Order of two Bloch levels at M in a hexagonal lattice with space group P6₃/m

A particle in the infinite continuum has H = −∇² + V, with

V = 0.3 C₁ + 0.2 C₂ + 0.3 C₃
C₁ = [sin x − sin y − sin(x − y)] sin z
C₂ = [cos x + cos y + cos(x − y)] cos 2z
C₃ = [sin(2x − y) − sin(x − 2y) − sin(x + y)] sin z

The coordinates are the phases bᵢ·r of the cell's reciprocal basis, so ∇² = ∂x² + ∂x∂y + ∂y² + 0.25∂z², with energies in units of ħ²b₁²/2m. Reciprocal vectors G = (h, j, l) have integer entries, and |G|² = h² + hj + j² + 0.25l².

At Bloch vector k = (1/2, 0, 0), sector A is even under (x, y, z) → (−x, −y, z + π) and (x, y, −z + π). Sector B is even under (x, y, −z + π), and odd under (−x, −y, −z). Bound their lowest levels, E_A and E_B, and Δ = E_B − E_A.

Bounds are rounded outwards (lower ones down, upper ones up), and each term in a sum's upper bound is rounded up. Percentages, and bounds on Δ for this V, come from the printed numbers.

Term by term V ≥ −(0.3×3 + 0.2×3 + 0.3×3) = −2.4, and subdividing the cell proves V ≥ v = −0.877.

Sector A has symmetrized waves of kinetic energy 0.25, 0.5, 0.75, …, of which 14 are needed.

function | kinetic energy t | mean square
f₁ = cos(x/2) | 0.25 | 1/2
f₂ = sin(x/2) sin z | 0.5 | 1/4
f₃ = cos(x/2) cos 2z | 1.25 | 1/4
f₄ = cos(x/2 − y) cos 2z | 1.75 | 1/4
f₅ = sin(3x/2 − y) sin z | 2 | 1/4
f₆ = sin(x/2 + y) sin z | 2 | 1/4
f₇ = sin(3x/2) sin z | 2.5 | 1/4
f₈ = cos(3x/2 − y) cos 2z | 2.75 | 1/4
f₉ = cos(x/2 + y) cos 2z | 2.75 | 1/4
f₁₀ = cos(3x/2) cos 2z | 3.25 | 1/4
f₁₁ = sin(3x/2 − 2y) sin z | 3.5 | 1/4
f₁₂ = sin(x/2 − 2y) sin z | 3.5 | 1/4
f₁₃ = sin(5x/2 − y) sin z | 5 | 1/4
f₁₄ = sin(3x/2 + y) sin z | 5 | 1/4

C₁f₁ = (1/2) f₂ − (1/2) f₅ − (1/2) f₆ + (1/2) f₇
C₂f₁ = (1/2) f₃ + f₄ + (1/2) f₈ + (1/2) f₉ + (1/2) f₁₀
C₃f₁ = (1/2) f₅ − (1/2) f₆ − (1/2) f₁₁ − (1/2) f₁₂ + (1/2) f₁₃ − (1/2) f₁₄
Vf₁ = 0.15 f₂ + 0.1 f₃ + 0.2 f₄ − 0.3 f₆ + 0.15 f₇ + 0.1 f₈ + 0.1 f₉ + 0.1 f₁₀ − 0.15 f₁₁ − 0.15 f₁₂ + 0.15 f₁₃ − 0.15 f₁₄

So f₁ has energy θ = 0.25, and squared couplings (after normalization) w₂ = 0.15²/2 = 0.01125, w₃ = 0.1²/2 = 0.005, w₄ = 0.2²/2 = 0.02, w₆ = 0.3²/2 = 0.045, w₇ = 0.15²/2 = 0.01125, w₈ = 0.1²/2 = 0.005, w₉ = 0.1²/2 = 0.005, w₁₀ = 0.1²/2 = 0.005, w₁₁ = 0.15²/2 = 0.01125, w₁₂ = 0.15²/2 = 0.01125, w₁₃ = 0.15²/2 = 0.01125 and w₁₄ = 0.15²/2 = 0.01125. W = V − v is nonnegative with mean 0.877 in f₁, so Cauchy–Schwarz gives W ≥ |Wf₁⟩⟨Wf₁|/⟨f₁, Wf₁⟩ (Aronszajn). This rank-one term lifts the lowest level of −∇² + v from −0.627 to at least E, for any E between that and the next level, −0.377, at which Σ w/(t + v − E) ≤ 0.877²/(E + 0.627) − 0.877. At E = −0.39 the left side is 0.01125/0.013 + 0.005/0.763 + 0.02/1.263 + 0.045/1.513 + 0.01125/2.013 + 0.01/2.263 + 0.005/2.763 + 0.0225/3.013 + 0.0225/4.513 ≤ 0.866 + 0.007 + 0.016 + 0.030 + 0.006 + 0.005 + 0.002 + 0.008 + 0.005 = 0.945 and the right is at least 2.368, so E_A ≥ −0.39. V averages 0.05 in f₂, so f₁ + u f₂ has energy (0.25 + 0.15 u + 0.275 u²)/(1 + 0.5 u²), and u = −0.45 gives E_A ≤ 0.22.

Sector B starts at t = 0.25, 0.5, 0.75, …, of which 14 are needed.

function | t | mean square
g₁ = sin(x/2) | 0.25 | 1/2
g₂ = cos(x/2) sin z | 0.5 | 1/4
g₃ = cos(x/2 − y) sin z | 1 | 1/4
g₄ = sin(x/2) cos 2z | 1.25 | 1/4
g₅ = cos(3x/2 − y) sin z | 2 | 1/4
g₆ = cos(x/2 + y) sin z | 2 | 1/4
g₇ = cos(3x/2) sin z | 2.5 | 1/4
g₈ = sin(3x/2 − y) cos 2z | 2.75 | 1/4
g₉ = sin(x/2 + y) cos 2z | 2.75 | 1/4
g₁₀ = sin(3x/2) cos 2z | 3.25 | 1/4
g₁₁ = cos(3x/2 − 2y) sin z | 3.5 | 1/4
g₁₂ = cos(x/2 − 2y) sin z | 3.5 | 1/4
g₁₃ = cos(5x/2 − y) sin z | 5 | 1/4
g₁₄ = cos(3x/2 + y) sin z | 5 | 1/4

C₁g₁ = (1/2) g₂ − g₃ + (1/2) g₅ + (1/2) g₆ − (1/2) g₇
C₂g₁ = −(1/2) g₄ + (1/2) g₈ + (1/2) g₉ + (1/2) g₁₀
C₃g₁ = (1/2) g₅ − (1/2) g₆ + (1/2) g₁₁ − (1/2) g₁₂ − (1/2) g₁₃ + (1/2) g₁₄
Vg₁ = 0.15 g₂ − 0.3 g₃ − 0.1 g₄ + 0.3 g₅ − 0.15 g₇ + 0.1 g₈ + 0.1 g₉ + 0.1 g₁₀ + 0.15 g₁₁ − 0.15 g₁₂ − 0.15 g₁₃ + 0.15 g₁₄

Here θ = 0.25, and w₂ = 0.15²/2 = 0.01125, w₃ = 0.3²/2 = 0.045, w₄ = 0.1²/2 = 0.005, w₅ = 0.3²/2 = 0.045, w₇ = 0.15²/2 = 0.01125, w₈ = 0.1²/2 = 0.005, w₉ = 0.1²/2 = 0.005, w₁₀ = 0.1²/2 = 0.005, w₁₁ = 0.15²/2 = 0.01125, w₁₂ = 0.15²/2 = 0.01125, w₁₃ = 0.15²/2 = 0.01125 and w₁₄ = 0.15²/2 = 0.01125. Now W has mean 0.877, and E = −0.39 lies between −0.627 and −0.377. The sum is 0.01125/0.013 + 0.045/0.513 + 0.005/0.763 + 0.045/1.513 + 0.01125/2.013 + 0.01/2.263 + 0.005/2.763 + 0.0225/3.013 + 0.0225/4.513 ≤ 0.866 + 0.088 + 0.007 + 0.030 + 0.006 + 0.005 + 0.002 + 0.008 + 0.005 = 1.017, against 0.877²/0.237 − 0.877 ≥ 2.368, so E_B ≥ −0.39. V averages 0 in g₃, so g₁ + u g₃ has energy (0.25 − 0.3 u + 0.5 u²)/(1 + 0.5 u²), and u = 0.37 gives E_B ≤ 0.20.

So far −0.61 ≤ Δ ≤ 0.59, which leaves the order open. Now let P project on a sector's n functions of least kinetic energy, listed above or not. Ritz's upper bound ignores the rest. Schur's lower bound keeps the couplings to them, but lowers V to −0.877 among them. Aronszajn's lowers W = V + 0.877 ≥ 0 to WP(PWP)⁻¹PW, and also bounds the second level, which Temple's inequality needs.

sector | n | Ritz (upper) | Schur | Aronszajn | Temple | (upper − best lower)/splitting | time
A | 1 | 0.25 | −0.40 | −0.39 | no bound | 2985% | 4 ms
A | 3 | 0.21 | 0.09 | 0.10 | no bound | 513% | 7 ms
A | 8 | 0.194 | 0.117 | 0.127 | −0.502 | 313% | 5 ms
A | 19 | 0.161 | 0.145 | 0.145 | −0.079 | 75% | 8 ms
A | 42 | 0.14878 | 0.14847 | 0.14847 | 0.13933 | 1.4% | 16 ms
A | 98 | 0.148523 | 0.148505 | 0.148506 | 0.147709 | 0.079% | 39 ms
A | 217 | 0.14850718 | 0.14850713 | 0.14850713 | 0.14850334 | 0.00023% | 0.1 s
B | 1 | 0.25 | −0.40 | −0.39 | no bound | 2985% | 6 ms
B | 3 | 0.21 | −0.08 | −0.02 | −27.64 | 1073% | 6 ms
B | 8 | 0.166 | 0.101 | 0.109 | −0.356 | 266% | 7 ms
B | 19 | 0.139 | 0.123 | 0.124 | −0.061 | 70% | 9 ms
B | 42 | 0.12746 | 0.12701 | 0.12702 | 0.11601 | 2.1% | 12 ms
B | 98 | 0.127081 | 0.127066 | 0.127066 | 0.126422 | 0.070% | 34 ms
B | 217 | 0.12706753 | 0.12706747 | 0.12706746 | 0.12706301 | 0.00028% | 0.1 s

Hence −0.02143971 ≤ Δ ≤ −0.02143960, and B is lower. Among all the levels at this k (uncertified), E_A is band 2 and E_B is band 1.

First-order perturbation theory gives Δ = 0, missing the splitting. Second order gives 0.25 − 0.01125/0.25 − 0.005/1 − 0.02/1.5 − 0.045/1.75 − 0.01125/2.25 − 0.01/2.5 − 0.005/3 − 0.0225/3.25 − 0.0225/4.75 ≈ 0.1386 for A, which is provably too low, by about 46% of |Δ|. For B it gives 0.25 − 0.01125/0.25 − 0.045/0.75 − 0.005/1 − 0.045/1.75 − 0.01125/2.25 − 0.01/2.5 − 0.005/3 − 0.0225/3.25 − 0.0225/4.75 ≈ 0.0920, which is provably too low, by about 164% of |Δ|.

By Hellmann–Feynman, ⟨C⟩ is a level's slope in that term's amplitude. Every term has mean 0 in f₁ and g₁. The means in the converged states are uncertified, and the last column is proved.

term | mean in state A | in state B | Δ without the term
C₁ | −0.41 | −0.57 | [0.0164, 0.0165]
C₂ | −0.11 | 0.003 | [−0.0317, −0.0316]
C₃ | −0.17 | −0.15 | [−0.0240, −0.0239]

Removing C₁ reverses the order.